A one-dimensional mixture of four Bose gases with contact repulsion

Spinless particles fill an infinite line, with ħ = 1, total density 1 and pair potentials λc δ(x − x′). We bound the ground-state energy per particle, E, at λ = 0.05, 0.1, 1 and 5.

Species | Density | Mass | c with A | c with B | c with C | c with D
A (boson) | 0.2 | 1 | 5 | 5 | 0 | 0
B (boson) | 0.1 | 1.25 | 5 | 6 | 1 | 1
C (boson) | 0.5 | 1 | 0 | 1 | 4 | 2
D (boson) | 0.2 | 2 | 0 | 1 | 2 | 2

Bounds on E and e(γ) are rounded outwards (lower ones down, upper ones up). Gaps come from the printed numbers.

A Lieb–Liniger gas of density n, inverse mass μ and coupling g has the energy density μn³e(γ)/2, with γ = g/(μn). Here e rises from γ at weak coupling to π²/3, and is enclosed from its integral equation, at the unrounded γ. The lowest state of any symmetry is bosonic, so this is a lower bound for any set of species that share μ and g. Split H into such pieces, where the μ's of those that hold a species add to at most its 1/mass, and the g's of those that hold a pair to at most its λc. The pieces' energies add to a lower bound.

λ | Piece | n | μ | g | γ | e(γ) ≥ | Energy
0.05 | BCD | 0.8 | 0.22 | 0.05 | 0.284 | 0.2250 | 0.012672
0.05 | AB | 0.3 | 0.578 | 0.249 | 1.44 | 0.8358 | 0.006522
0.05 | CD | 0.7 | 0.278 | 0.05 | 0.257 | 0.2059 | 0.009817
0.05 | A | 0.2 | 0.422 | 0.001 | 0.0118 | 0.01131 | 0.000019
0.05 | B | 0.1 | 0.002 | 0.001 | 5.00 | 1.768 | 0.000002
0.05 | C | 0.5 | 0.502 | 0.1 | 0.398 | 0.3018 | 0.009469
So E ≥ 0.03850. Unused coupling: AB 0.001.
0.1 | BCD | 0.8 | 0.23 | 0.1 | 0.543 | 0.3923 | 0.02310
0.1 | AB | 0.3 | 0.57 | 0.46 | 2.69 | 1.267 | 0.00975
0.1 | CD | 0.7 | 0.27 | 0.1 | 0.529 | 0.3836 | 0.01776
0.1 | A | 0.2 | 0.43 | 0.04 | 0.465 | 0.3443 | 0.00059
0.1 | C | 0.5 | 0.5 | 0.2 | 0.800 | 0.5371 | 0.01678
So E ≥ 0.0679. Unused coupling: AB 0.04, BB 0.04.
1 | BCD | 0.8 | 0.27 | 1 | 4.63 | 1.705 | 0.1178
1 | AB | 0.3 | 0.529 | 3.7 | 23.3 | 2.794 | 0.0200
1 | CD | 0.7 | 0.229 | 1 | 6.24 | 1.950 | 0.0766
1 | A | 0.2 | 0.471 | 1.3 | 13.8 | 2.522 | 0.0048
1 | B | 0.1 | 0.001 | 1.3 | 13000 | 3.288 | 2×10⁻⁶
1 | C | 0.5 | 0.501 | 2 | 7.98 | 2.144 | 0.0671
So E ≥ 0.286. Unused coupling: AB 1.3.
5 | BCD | 0.8 | 0.39 | 5 | 16.0 | 2.6093 | 0.26051
5 | AB | 0.3 | 0.406 | 15 | 123 | 3.1855 | 0.01746
5 | CD | 0.7 | 0.106 | 4.6 | 62.0 | 3.0876 | 0.05613
5 | A | 0.2 | 0.594 | 10 | 84.2 | 3.1390 | 0.00746
5 | B | 0.1 | 0.004 | 10 | 25000 | 3.2884 | 0.00001
5 | C | 0.5 | 0.504 | 10.4 | 41.3 | 2.9935 | 0.09430
5 | D | 0.2 | 0.004 | 0.4 | 500 | 3.2637 | 0.00005
So E ≥ 0.435. Unused coupling: AB 10, CD 0.4.

From above, a group of species shares one Lieb–Liniger wavefunction, with μ averaged over its particles and g over its pairs. Groups that overlap are independent, and add the mean field λc n n′ for each two of their species. Separate domains divide the line; n is then the density inside one, and its energy is weighted by its share.

λ | Group | Domain (share) | n | μ | g | γ | e(γ) ≤ | Energy
0.05 | AB | 1 (1) | 0.3 | 14/15 | 23/90 | 0.913 | 0.59570 | 0.007506
0.05 | CD | 1 (1) | 0.7 | 6/7 | 37/245 | 0.252 | 0.20221 | 0.029725
Mean field adds 0.003500, so E ≤ 0.04074.
0.1 | AB | 1 (1) | 0.3 | 14/15 | 23/45 | 1.83 | 0.9881 | 0.01245
0.1 | CD | 1 (1) | 0.7 | 6/7 | 74/245 | 0.503 | 0.3681 | 0.05411
Mean field adds 0.00700, so E ≤ 0.0736.
1 | AB | 1 (1) | 0.3 | 14/15 | 46/9 | 18.3 | 2.679 | 0.0338
1 | CD | 1 (1) | 0.7 | 6/7 | 148/49 | 5.03 | 1.775 | 0.2609
Mean field adds 0.0700, so E ≤ 0.365.
5 | A | 1 (0.68) | 5/17 | 1 | 25 | 85.0 | 3.141 | 0.0272
5 | C | 1 (0.68) | 25/34 | 1 | 20 | 27.2 | 2.858 | 0.3863
5 | BD | 2 (0.32) | 15/16 | 0.6 | 10 | 17.8 | 2.666 | 0.2109
So E ≤ 0.625.

Method | λ = 0.05 | λ = 0.1 | λ = 1 | λ = 5
E ≥, pieces of one species (0.03 s per λ) | 0.02384 | 0.0413 | 0.152 | 0.206
E ≥, pieces of up to two species (0.09 s) | 0.03762 | 0.0662 | 0.274 | 0.410
E ≥, pieces of up to three species (0.09 s) | 0.03850 | 0.0679 | 0.286 | 0.435
E ≥, pieces of up to four species (0.09 s) | 0.03850 | 0.0679 | 0.286 | 0.435
E ≤, all independent | 0.04235 | 0.0784 | 0.523 | 2.057
E ≤, one group | 0.04482 | 0.0842 | 0.515 | 1.067
E ≤, all apart | 0.07892 | 0.1442 | 0.719 | 1.193
E ≤, best grouping | 0.04074 | 0.0736 | 0.365 | 0.625
best gap/upper bound | 5.5% | 7.7% | 22% | 30%